Bounds on the spin states of a square-planar d⁶ complex

The cluster has seven orbitals and 10 electrons, with model parameters in eV:
- ion A: orbitals xz, yz, xy, z² and x²−y² at ε = −12.2, with x²−y² raised by 1.5; U = 4, J = 0.8
- ligand L: orbitals z² and x²−y² at ε = 0; no interaction
Each atom has Σ εᵢnᵢ + U Σ nᵢ↑nᵢ↓, plus Kanamori's (U − 5J/2)nᵢnⱼ − 2J Sᵢ·Sⱼ + J(c†ᵢ↑c†ᵢ↓cⱼ↓cⱼ↑ + h.c.) for each pair of its orbitals. The hopping −t Σσ (c†ᵢσ cⱼσ + h.c.) has t = 0.8 for A(z²)–L(z²); t = 1.36 for A(x²−y²)–L(x²−y²). Ligand orbitals are named after the d orbitals whose symmetry they share.

E(S) is this finite model's lowest energy with total spin S, measured from −42.1 eV, the rounded minimum without hopping. Which spin is lowest, and how much of the Hilbert space does a proof need?

Bounds are rounded outwards (lower ones down, upper ones up, after a tiny safety margin that can shift even round values). Unless stated otherwise, differences and percentages come from the printed numbers, and those marked ≤ are rounded up.

Write n(s) for an atom with n electrons and spin s. The atomic multiplets used below are
- A: 6(2) at −42.1; 6(1) at −39.911; 6(0) at −38.311 and −35.629; 7(3/2) at −39.1 and −37.6; 7(1/2) at −37.785 and −36.7; 8(1) at −34.5 and −33; 8(0) at −34.038, −32.9 and −31.4
- L: 0 for any filling

Sort the states of spin S into classes by the multiplet on each atom. If a state's parts have lengths xₖ, then ⟨H⟩ ≥ Σ fₖxₖ² − 2Σ τₖₗxₖxₗ, where fₖ is class k's atomic energy and τₖₗ, for l < k, is the norm of the hopping between two classes. So this comparison matrix's lowest eigenvalue bounds E(S) from below. H also conserves the parity of the electron count in each of {A(z²), L(z²)}, {A(x²−y²), L(x²−y²)}, A(xz), A(yz) and A(xy), so each parity sector can have its own matrix, and E(S) is at least the least of their bounds. Numerically a lowest state lies in (even, even, even, even, even) for S = 0, (odd, even, odd, even, even) for S = 1 and (odd, odd, odd, odd, even) for S = 2. There the matrix has 18 classes for S = 0, 13 classes for S = 1 and four classes for S = 2, of which the table lists the main ones.

class | A L | f | τ to earlier rows, S = 0 | τ to earlier rows, S = 1 | τ to earlier rows, S = 2 | x² at the bound, S = 2 | true weight
1 | 6(2) 4(0) | 0 | no such state | no such state | – | 0.877 | 0.877
2 | 6(1) 4(0) | 2.189 | no such state | – | no such state | – | –
3 | 7(3/2) 3(1/2) | 3 | no such state | 1.51 to 2 | 0.800 to 1 | 0.053 | 0.053
4 | 6(0) 4(0) | 3.789 | – | no such state | no such state | – | –
5 | 7(1/2) 3(1/2) | 4.315 | 0.967 to 4 | 0.790 to 2 | no such state | – | –
6 | 7(3/2) 3(1/2) | 4.5 | no such state | no such state | 1.36 to 1 | 0.067 | 0.067
7 | 7(1/2) 3(1/2) | 5.4 | 1.85 to 4 | 1.07 to 2 | no such state | – | –
8 | 6(0) 4(0) | 6.471 | 0.585 to 5 | no such state | no such state | – | –
9 | 8(1) 2(0) | 7.6 | no such state | 0.653 to 3, 0.927 to 5, 0.462 to 7 | no such state | – | –
10 | 8(1) 2(1) | 7.6 | 1.60 to 5, 0.849 to 7 | 0.462 to 3, 1.31 to 5, 0.653 to 7 | no such state | – | –
11 | 8(0) 2(0) | 8.062 | 1.12 to 5 | no such state | no such state | – | –
12 | 8(1) 2(0) | 9.1 | no such state | 1.57 to 3, 0.124 to 5, 1.11 to 7 | no such state | – | –
13 | 8(0) 2(0) | 9.2 | 0.927 to 5, 0.490 to 7 | no such state | no such state | – | –
14 | 8(0) 2(0) | 10.7 | 0.151 to 5, 1.92 to 7 | no such state | no such state | – | –
the rest | … | … | … | … | … | 0.003 | 0.003

With their entries unrounded, the whole matrices' lowest eigenvalues are at least 1.7114, 0.4320 and −0.5735. Next, keep all states below a cut in f. Alone they give an upper bound. Keeping their coupling to the rest, whose own block is replaced by floors from its comparison matrix, gives a lower bound. For S = 2 the cuts keep 4, 5, 25, 35 and 35 of 35 states. The last row is a verified diagonalization, and the others took 0.7 s in all.

method | E(0) | E(1) | E(2)
classes by charge alone | ≥ 1.180 | ≥ 0.120 | ≥ −0.727
classes by multiplet | ≥ 1.286 | ≥ −0.123 | ≥ −0.600
classes by multiplet and parity | ≥ 1.711 | ≥ 0.432 | ≥ −0.574
cut at 1 eV | ≥ 1.711 | ≥ 0.432 | [−0.574, 0.001]
cut at 3 eV | ≥ 1.711 | [0.432, 2.189] | [−0.574, 0.001]
cut at 6 eV | [1.711, 2.247] | [0.432, 0.749] | [−0.574, −0.546]
cut at 10 eV | [1.749, 1.888] | [0.488, 0.497] | [−0.574, −0.573]
cut at 16 eV | [1.759, 1.761] | [0.488, 0.489] | [−0.574, −0.573]
all states | [1.7598, 1.7599] | [0.4888, 0.4889] | [−0.5735, −0.5734]

For S = 2 the multiplet bound in the sector shown is tight to 10⁻⁶ eV before rounding. Finer classes needn't help: for S = 1, splitting the charge classes by multiplet lowers the bound. The ground state is a quintet, and the triplet is 1062.2 to 1062.4 meV higher. Given its upper bound, the rows down to classes by charge alone already exclude the other spins shown.

With every hopping scaled, the bound by multiplet and parity and a numerical eigenvector give these brackets.

factor | E(0) | E(1) | E(2) | width/|E(2)|
0.25 | [3.5730, 3.5745] | [1.99933, 2.00012] | [−0.03879, −0.03878] | ≤0.03%
0.5 | [3.0805, 3.0889] | [1.5785, 1.5863] | [−0.15246, −0.15245] | ≤0.01%
1.5 | [0.054, 0.179] | [−0.961, −0.806] | [−1.18911, −1.18910] | ≤0.01%
2 | [−1.775, −1.551] | [−2.508, −2.223] | [−1.93440, −1.93439] | ≤0.01%